BC¹⁰⁺ at a bond length of 0.2: finding a lower bound with a short, complete proof

An electron moves around two fixed nuclei on the z axis: A, of charge 6, at z = −0.1, and B, of charge 5, at z = 0.1. Its distances are a from A and b from B. E is the ground-state energy. In atomic units, without the constant Coulomb energy between A and B,
  H = −∇²/2 + V, with V = −6/a − 5/b.
A large variational calculation gives a computed E, which guides the searches but is not used in the proofs. The task is to prove a lower bound without a basis set, and to find an upper bound.

Use the prolate spheroidal coordinates λ = 5(a + b) and μ = 5(a − b), and let p = λ² − μ², so that λ ≥ 1, −1 ≤ μ ≤ 1 and V = 10μ/p − 110λ/p. The lowest state is unique and has no nodes, so it is a function of λ and μ. With Δ = ∇²,
  |∇λ|² = 100(λ² − 1)/p, |∇μ|² = 100(1 − μ²)/p, ∇λ·∇μ = 0, Δλ = 200λ/p, Δμ = −200μ/p.

The local energy of φ = exp(−S) is
  W = Hφ/φ = V + ΔS/2 − |∇S|²/2.
For any state ψ of this form, integration by parts gives ⟨ψ|H − W|ψ⟩ = ∫|∇ψ − ψ∇φ/φ|²/2 ≥ 0, so E ≥ inf W (Barta's inequality). Here S must be finite inside the region. It may have cusps, but no kink across a surface, which would add a delta function to W. To be checked by hand, the proof must be short, so allow at most 25 terms in the numerator of W minus a constant, as one fraction in λ and μ. Limits are for ε → 0⁺. Proved bounds are rounded outwards, the window comes from the printed bounds, and its percentage is rounded up.

A beam search adds simple terms to S one at a time, within that limit, with constants sized from the variational calculation. At each step it keeps up to three forms of S, judged by their gap to the computed E and the length of the numerator, and in all it tries about 70. The steps below retrace the winning form, and show in hindsight that all but the last fall short of the final bound. Each new term is compared with others that are picked afterwards, from those that do clearly worse, or from the best few of those that are too long for the search.

Start with S = αλ + βμ, for which
  W = −50α²(λ² − 1)/p − 50β²(1 − μ²)/p + 10(10α − 11)λ/p + 10(1 − 10β)μ/p.
A search over simple configurations finds a few that bound inf W from above.
  At λ = 1, μ = ε − 1 (at A), εW tends to C₁ = 50α + 50β − 60, which must not be negative.
  At λ = 2, μ = 1 (on the axis, 0.10 from B), W is W₁ = −50α² + 200α/3 − 100β/3 − 70.
So inf W ≤ W₁ + 2C₁/3 = −50α² + 100α − 110 = −60 − 50(α − 1)². Whatever the coefficients, that is at most −60.

Some candidates for a term γf, with all the coefficients optimized (computed):
  f | terms in the numerator | best γ | inf W
  μ³ | 8 | no gain (meaning under about 1% of what is left to gain)
  ln(3 + μ) | 11 | 2.7 | −45.9
  μ⁴ | 10 | −0.078 | −48.6
  ln(1 + λ + μ) | 15 | no gain
Another candidate within the limit, ln(2 − μ²), does better at this step. But the winning form has f = ln(3 + μ), for which Δf = (100(μ² − 1)/(3 + μ)² − 200μ/(3 + μ))/p, so that S = αλ + βμ + γ ln(3 + μ) and
  W = −50α²(λ² − 1)/p + 10(10α − 11)λ/p + 10(1 − 10β)μ/p − 100γμ/(p(3 + μ)) − 50γ(1 − μ²)/(p(3 + μ)²) − 50(1 − μ²)(β + γ/(3 + μ))²/p.
A search over simple configurations finds a few that bound inf W from above.
  At λ = 1, μ = 1 − ε (at B), εW tends to C₁ = 50α − 50β − 25γ/2 − 50, which must not be negative.
  At λ = 2, μ = −0.5 (0.15 from A), W is W₁ = −40α² − 10β² − 8βγ − 8γ²/5 + 160α/3 + 40β/3 + 56γ/15 − 60.
  At λ = 1, μ = −0.5 (between A and B, 0.050 from A), W is W₂ = −50β² − 40βγ − 8γ² + 400α/3 + 200β/3 + 56γ/3 − 460/3.
So inf W ≤ 29W₁/30 + W₂/30 + 272C₁/1125 = −116α²/3 − 34β²/3 − 136βγ/15 − 136γ²/75 + 3064α/45 + 136β/45 + 272γ/225 − 376/5 = −58756/1305 − 4(435α − 383)²/19575 − 34(15β + 6γ − 2)²/675. Whatever the coefficients, that is at most −45.

Some candidates for a term δf, with all the coefficients optimized (computed):
  f | terms in the numerator | best δ | inf W
  μ/(1 + λ) | 26 | no gain
  ln(2 − μ²) | 23 | 0.094 | −45.3
  μ³ | 15 | −0.041 | −44.2
  ln(1 + λ + μ) | 25 | −0.080 | −45.5
  λ² | 17 | no gain
  1/(3 − μ) | 23 | −1.9 | −44.3
  μ²/(0.5 + μ²) | 35 | −0.032 | −45.2
The winning form has f = μ³, for which Δf = 600(μ − 2μ³)/p, so that S = αλ + βμ + γ ln(3 + μ) + δμ³ and
  W = −50α²(λ² − 1)/p + 10(10α − 11)λ/p + 10(1 − 10β)μ/p + 300δμ(1 − μ²)/p − 300δμ³/p − 100γμ/(p(3 + μ)) − 50γ(1 − μ²)/(p(3 + μ)²) − 50(1 − μ²)(β + 3δμ² + γ/(3 + μ))²/p.
A search over simple configurations finds a few that bound inf W from above.
  At λ = 2, μ = −2/3 (0.13 from A), W is W₁ = −675α²/16 − 125β²/16 − 375βγ/56 − 125βδ/6 − 1125γ²/784 − 125γδ/14 − 125δ²/9 + 225α/4 + 75β/4 + 5175γ/784 − 25δ/4 − 255/4.
  At λ = 1.5, μ = −0.5 (0.10 from A), W is W₂ = −125α²/4 − 75β²/4 − 15βγ − 225βδ/8 − 3γ² − 45γδ/4 − 675δ²/64 + 75α + 25β + 7γ − 75δ/2 − 85.
  At λ = 1.5, μ = 0.5 (0.10 from B), W is W₃ = −125α²/4 − 75β²/4 − 75βγ/7 − 225βδ/8 − 75γ²/49 − 225γδ/28 − 675δ²/64 + 75α − 25β − 425γ/49 + 75δ/2 − 80.
  At λ = 1.5, μ = 2/3 (0.083 from B), W is W₄ = −450α²/13 − 200β²/13 − 1200βγ/143 − 1600βδ/39 − 1800γ²/1573 − 1600γδ/143 − 3200δ²/117 + 1080α/13 − 480β/13 − 17640γ/1573 + 160δ/13 − 1140/13.
So inf W ≤ 31W₁/50 + W₂/25 + 4W₃/25 + 9W₄/50 = −16073α²/416 − 4727β²/416 − 638763βγ/80080 − 8089βδ/312 − 90059367γ²/61661600 − 92947γδ/10010 − 117139δ²/7488 + 33711α/520 + 1029β/520 + 59574733γ/61661600 + 1477δ/520 − 7437/104, which is concave. Whatever the coefficients, that is at most −43.91.

Some candidates for a term ηf, with all the coefficients optimized (computed):
  f | terms in the numerator | best η | inf W
  λμ² | 24 | −0.031 | −44.04
  μ⁴ | 17 | 0.013 | −43.76
  ln(10 + λ²) | 39 | 0.28 | −43.31
  ln(1.5 + μ) | 21 | −0.13 | −43.91
The winning form has f = μ⁴, for which Δf = 400(3μ² − 5μ⁴)/p, so that S = αλ + βμ + γ ln(3 + μ) + δμ³ + ημ⁴.
The optimum has α ≈ 0.858, β ≈ −0.781, γ ≈ 2.69, δ ≈ −0.0413 and η ≈ 0.0129. To leave room to round the coefficients, aim for E ≥ −43.9.

Round the coefficients to fractions one at a time, optimizing the rest again. Repeat with larger denominators, and keep the shortest proof found. With S = 0.86λ − 0.788μ + 2.716 ln(3 + μ) − 0.04μ³ + 0.012μ⁴,
  p(V + 43.9) = 43.9λ² − 110λ + 10μ − 43.9μ²
  pΔS/2 = 86λ + 66.8μ + 7.2μ² + 24μ³ − 12μ⁴ − 271.6μ/(3 + μ) − 135.8/(3 + μ)² + 135.8μ²/(3 + μ)²
  p|∇S|²/2 = 36.98(λ² − 1) + 50(1 − μ²)(−0.788 − 0.12μ² + 0.048μ³ + 2.716/(3 + μ))²
The variables separate, as p(W + 43.9) = F + G with
  F = 36.98 − 24λ + 6.92λ²
  G = 76.8μ − 36.7μ² + 24μ³ − 12μ⁴ − 271.6μ/(3 + μ) − 135.8/(3 + μ)² + 135.8μ²/(3 + μ)² − 50(1 − μ²)(−0.788 − 0.12μ² + 0.048μ³ + 2.716/(3 + μ))²
Numerically, F is lowest near λ = 1.73, at 16.17, and G near μ = −0.60, at −15.91. As p > 0, it is enough to prove F ≥ 16 and G ≥ −16.
Clearing the denominators of F,
  N = 50(F − 16) = 1049 − 1200λ + 346λ²
Put λ = 1 + w, with w ≥ 0. Then
  N = 195 − 508w + 346w²
    Its terms come closest to cancelling near w = 0.75, so try simple squares, including some that are small there, and choose among them by linear programming:
    = 43(3 − 4w)²/2 + 3/2 + 8w + 2w²
Clearing the denominators of G,
  M = 625(16 + G)(3 + μ)² = 1253 + 86μ − 925μ² + 9781μ³ + 7123μ⁴ − 8838μ⁵ − 2514μ⁶ − 2976μ⁷ − 1134μ⁸ + 72μ⁹ + 72μ¹⁰
Put μ = 2v − 1, with 0 ≤ v ≤ 1. Then
  M = 5750 − 76302v + 378128v² − 800472v³ + 710896v⁴ − 58176v⁵ − 279168v⁶ + 6144v⁷ + 373248v⁸ − 331776v⁹ + 73728v¹⁰
    = 240(1 − v)(4 − 24v + 27v²)² + 118(1 − v)²(4 − 24v + 27v²)² + 8v⁸(1 − v)(7297 + 625v²) + 100v²(1 − v)⁴(10 + 669v + 10v² + 480v³ + 874v⁴ + 47v⁵) + 22 + 50v + 312v² + 244v³ + 162v⁴ + 356v⁵ + 10v⁶ + 144v⁷ + 272v⁸ + 128v¹⁰ + 300v¹¹
In the final forms, every term is a product of squares and of factors that are nonnegative in the allowed ranges, so W ≥ −43.9 everywhere, and E ≥ −43.9.

For an upper bound, try ψ = P exp(−S), with S = αλ and P a polynomial. With the parameters optimized (computed), a constant polynomial gives −42.29.
For one more term in it, 10 candidates are tried. The best, and a few of those that do clearly worse, would give:
  μ²: −42.51
  λ: −42.30
  λμ: −42.38
  λ³: −42.29
Keep μ².
The other nine are tried for the next term, and are listed in the same way:
  λ³: −42.51
  μ: −42.67
  λ: −42.51
  λ²: −42.51
Keep μ.

Take S = 6λ/7 and P = 17 + 3μ² − 2μ. By the variational principle E ≤ ⟨WP² + |∇P|²/2⟩/⟨P²⟩, where ⟨X⟩ is the mean of X with weight exp(−2S). Here
  W = V + ΔS/2 − |∇S|²/2 = 10(180 − 119λ + 49μ − 180λ²)/(49p)
  P² = 289 − 68μ + 106μ² − 12μ³ + 9μ⁴
  |∇P|²/2 = 200(1 − 6μ + 8μ² + 6μ³ − 9μ⁴)/p
The volume element is proportional to λ² − μ², with μ from −1 to 1 and λ from 1 to ∞. Every integrand is then a polynomial times exp(−kλ), and the integrals Aₙ of λⁿ exp(−kλ) obey Aₙ = A₀ + nAₙ₋₁/k.
With the exact means, ⟨P²⟩ ≈ 322.11 and ⟨WP² + |∇P|²/2⟩ ≈ −13743, which proves E ≤ −42.66.

Together, −43.9 ≤ E ≤ −42.66, a window of 1.24. The continuum starts at 0, so the state is bound, and the window is at most 3.0% of its binding energy.